A one-dimensional cluster A₂BC with contact forces

The real line holds two bosons A of mass 1, one particle B of mass 3 and a fixed centre C. H = Σpᵢ²/2mᵢ + Σgᵢⱼδ(xᵢ − xⱼ) over six pairs (ħ = 1), where g(AA) = 1, g(AB) = 1, g(AC) = −2 and g(BC) = −1. Is A₂BC stable, and where is the bottom E of its spectrum?

Decimal bounds are rounded outwards (lower ones down, upper ones up). Percentages come from the printed bounds.

A pair of reduced mass μ has the cusp exp(−κ|x|), with κ = −μg: κ(AA) = −1 × 1/2 = −1/2, κ(AB) = −1 × 3/4 = −3/4, κ(AC) = 2 × 1 = 2 and κ(BC) = 1 × 3 = 3. So AC is bound at −½ × 2 × 2 = −2 and BC is bound at −½ × 3 × 1 = −3/2.

Share each particle's kinetic energy equally among its attractive pairs (one for A, one for B), which then have reduced masses μ(AC) = 1 and μ(BC) = 3. Dropping the AA and AB repulsion leaves E ≥ −Σμg²/2 = −11/2 = −5.5000.

Barta: E is at least the least Hψ/ψ of any positive ψ. The product ψ of the six cusps cancels every δ, and decays in each gap at the rate a = Σκ of the pairs spanning it. With vᵢ = −∂ᵢ ln ψ/mᵢ, the six orderings up to reflection have
ordering | a | v | Hψ/ψ = −Σ½mv² | probability
AABC | 3/4, 5/2, 7 | −3/4, −7/4, −3/2, 0 | −9/32 − 49/32 − 27/8 = −83/16 | 1/16
AACB | 3/4, 5/2, 3/2 | −3/4, −7/4, 0, 1/2 | −9/32 − 49/32 − 3/8 = −35/16 | 7/24
ABAC | 3/4, 15/4, 7 | −3/4, −1, −13/4, 0 | −9/32 − 3/2 − 169/32 = −113/16 | 1/24
ABCA | 3/4, 15/4, 3/4 | −3/4, −1, 0, 3/4 | −9/32 − 3/2 − 9/32 = −33/16 | 7/18
ACAB | 3/4, 15/4, 3/2 | −3/4, 0, 9/4, 1/2 | −9/32 − 81/32 − 3/8 = −51/16 | 7/36
BAAC | 3/2, 15/4, 7 | −1/2, −9/4, −13/4, 0 | −3/8 − 81/32 − 169/32 = −131/16 | 1/48
The least value, in BAAC, proves E ≥ −131/16 = −8.1875. The probabilities go as 1/Πa, and averaging gives E ≤ −547/192 ≤ −2.8489.

The v need not be a gradient. Squaring ∂ᵢ + mᵢvᵢ proves E ≥ −max Σ½mv² whenever the separation speeds of two neighbours, before and after their exchange, add up to at least −2g: −2 for AA, −2 for AB, 4 for AC and 2 for BC. The centre C keeps v = 0. The optimum rounds to this, with v reversed and negated in mirror images.
ordering | v | Σ½mv²
AABC | 0, −0.94, −1.39, 0 | 3.33995
AACB | −1.09, −2.09, 0, 0.61 | 3.33625
ABAC | 0, −0.72, −2.27, 0 | 3.35405
ABCA | −0.83, −1, 0, 1.73 | 3.3409
ACAB | −1.74, 0, 1.91, 0.08 | 3.34745
BAAC | 0, −1.26, −2.26, 0 | 3.3476
In ACAB, for instance, AC has 1.74 + 2.26 = 4 with CAAB, CA has 1.91 + 2.09 = 4 with AACB and AB has −1.83 − 0.17 = −2 with ACBA. Hence E ≥ −3.35405.

For an upper bound, let the rate in a gap depend freely on the two groups that it separates: a = 1.6 for A–ABC, 0.01 for B–A₂C, 3.9 for C–A₂B, 3.8 for A₂–BC and 1.6 for AB–AC.
ordering | probability | v | Σ½mv² | contacts Σga
AABC | 0.0006 | −1.6, −2.2, −1/30, 0 | 3.702 | 1.6 + 3.8 − 3.9 = 1.5
AACB | 0.2287 | −1.6, −2.2, 0, 1/300 | 3.700 | 1.6 − 7.6 − 0.01 = −6.01
ABAC | 0.0014 | −1.6, 0, −2.3, 0 | 3.925 | 1.6 + 1.6 − 7.8 = −4.6
ABCA | 0.0034 | −1.6, 0, 0, 1.6 | 2.560 | 1.6 − 1.6 − 3.2 = −3.2
ACAB | 0.5431 | −1.6, 0, 1.59, 1/300 | 2.544 | −3.2 − 3.2 + 0.01 = −6.39
BAAC | 0.2228 | −1/300, −1.59, −2.3, 0 | 3.909 | 0.01 + 1.6 − 7.8 = −6.19
The unrounded entries give E ≤ −3.1253, and sums of 3, 8 and 24 such functions, with identical particles told apart and then symmetrized, give −3.1361, −3.1471 and −3.1533 (1.3 s).

Against E ≤ −3.1533, relative gaps are 74% for shared kinetic energy, 160% for Barta and 6.0% for the unrounded v, whose bound is −3.3438 (20 ms). Dropping the AA repulsion lowers that to −4.066. Dropping the AB repulsion lowers that to −4.684.

The same bound on the fragments gives thresholds of at least −3.1888 for B + A₂C, at least −2.6195 for A + ABC, −2 for AB + AC, −3/2 for A₂ + BC and 0 for C + A₂B. The upper bound is not below the value for B + A₂C, so stability is left open.